Two qubits with XX coupling, and one mode with transverse coupling

With Pauli matrices X, Y, Z and an untruncated oscillator a, in units of a's quantum,
H = Z₁ + Z₂ + 0.25X₁X₂ + a†a + 0.6X₂(a + a†).
Bound the ground energy E from below, by sums of squares and by constraints on the ground state's moments.

Bounds are rounded outwards (lower ones down, upper ones up). Gaps and percentages come from the printed numbers, unless stated otherwise.

H is real and commutes with Z₁Z₂(−1)^(a†a). A Ritz state with up to 8 quanta gives E ≤ −2.14801181, which is S ≈ 0.132 below the uncoupled level at −2.016. Dropping the square A†A with A = 0.6X₂ + a leaves −0.36 + Z₁ + Z₂ + 0.25X₁X₂, so E ≥ −2.3756, a gap of 1.7 S.

Any other squares A†A may be dropped too, if what remains acts on the qubits alone. Letting A combine a, a† and qubit operators of the same symmetry gives −2.1573, closing 96% of that gap. Further terms in A, the best pair first, with the runners-up in brackets:
Z₁Z₂a and Z₁Z₂a†: −2.14869, 99.7% closed (in their place, the pair with Z₂a would reach about −2.14882 and that with Y₁Y₂a −2.15429).

Pruned and rounded, such a certificate is H = R + Σ Qᵢⱼvᵢ†vⱼ, with Q positive semidefinite and given by its lower triangle:
v = (X₂, iY₂, iZ₁Y₂, a, a†),
Q = [0.604; −0.174, 0.056; 0.317, −0.1, 0.184; 0.416, −0.064, 0.117, 0.917; 0.184, −0.064, 0.117, 0, 0.083].
Expanding reproduces H's terms with oscillators, here up to adjoints:
X₂a: 0.416 + 0.184 = 0.6
a†a: 0.917 + 0.083 = 1
iY₂a: 0.064 − 0.064 = 0
iZ₁Y₂a: −0.117 + 0.117 = 0
What remains is R = −0.927 + 1.2Z₁ + 0.652Z₂ + 0.25X₁X₂ + 0.634Z₁Z₂, whose lowest eigenvalue gives E ≥ −2.164. This short version closes 93% of the first gap.

Allowing every A that is linear in the oscillator is the same as minimizing ⟨H⟩ over moments of degree 2 with all ⟨A†A⟩ ≥ 0, and gives −2.14866. An eigenstate also has ⟨[H, O]⟩ = 0, which that optimum violates. Of the most violated cases, these four gain most, with shares from unrounded bounds:
[H, X₁X₂a²] = −1.2X₁a − 2X₁X₂a² + 2i(X₁Y₂a² + Y₁X₂a²) has the mean −0.020. Imposed alone, it closes 26% of what is left.
[H, iY₁X₂a²] = −1.2iY₁a − 0.5Z₁a² + 2(X₁X₂a² − Y₁Y₂a²) − 2iY₁X₂a² has the mean 0.017. Imposed alone, it closes 21% of what is left.
[H, iY₁X₂a†a] = 0.6i(Y₁a − Y₁a†) − 0.5Z₁a†a + 2(X₁X₂a†a − Y₁Y₂a†a) has the mean 0.0057. Imposed alone, it closes 14% of what is left.
[H, Z₁X₂a] = −0.6Z₁ − 0.5iY₁a − Z₁X₂a + 2iZ₁Y₂a has the mean −0.0059. Imposed alone, it closes 2.4% of what is left.
A ground state has ⟨O†[H, O]⟩ ≥ 0 as well, since O cannot lower its energy. One case limits the fourth moment:
O = a²: ⟨1.2X₂a†²a + 2a†²a²⟩ ≤ 0.

In the table O runs over the products whose commutator fits the degree, and ⟨Oᵢ†[H, Oⱼ]⟩ is a positive matrix.
constraints | moments | lower bound | gap/S | time
degree 2: squares | 27 | −2.14866 | 0.0049 | 8 ms
and [H, O] | 27 | −2.14819 | 0.0013 | 9 ms
and O†[H, O] | 27 | −2.14801182* | 7.6e-8 | 30 ms
degree 4: squares alone | 65 | −2.14866 | 0.0049 | 30 ms
and O†[H, O] for O = a² | 65 | −2.1480144 | 2.0e-5 | 20 ms
and [H, O] | 65 | −2.14801255 | 5.6e-6 | 20 ms
and O†[H, O] | 65 | −2.14801182* | 7.6e-8 | 60 ms
*Proved, but the solver was too inaccurate to tell whether these constraints give more.
Squares of degree 4 alone gain nothing, as their quartic terms cannot cancel. The solver's residuals are bounded with the ground state's ‖aᵏψ‖ ≤ 0.6ᵏ, which follows from taking those powers for O. Maximizing ⟨H⟩ under the last row's constraints gives E ≤ −2.1480118 with no trial state.

With ⟨H⟩ held below the Ritz bound, the sixth row encloses these moments of the equal mixture of ground states:
moment | first row's optimum (uncertified) | proved
⟨Z₁⟩ | −0.990 | [−0.9900, −0.9899]
⟨Z₂⟩ | −0.899 | [−0.9004, −0.9003]
⟨X₁X₂⟩ | −0.137 | [−0.1372, −0.1371]
⟨X₂a⟩ | −0.245 | [−0.2413, −0.2412]
⟨a²⟩ | 0.147 | [0.1447, 0.1448]
⟨a†a⟩ | 0.069 | [0.0661, 0.0662]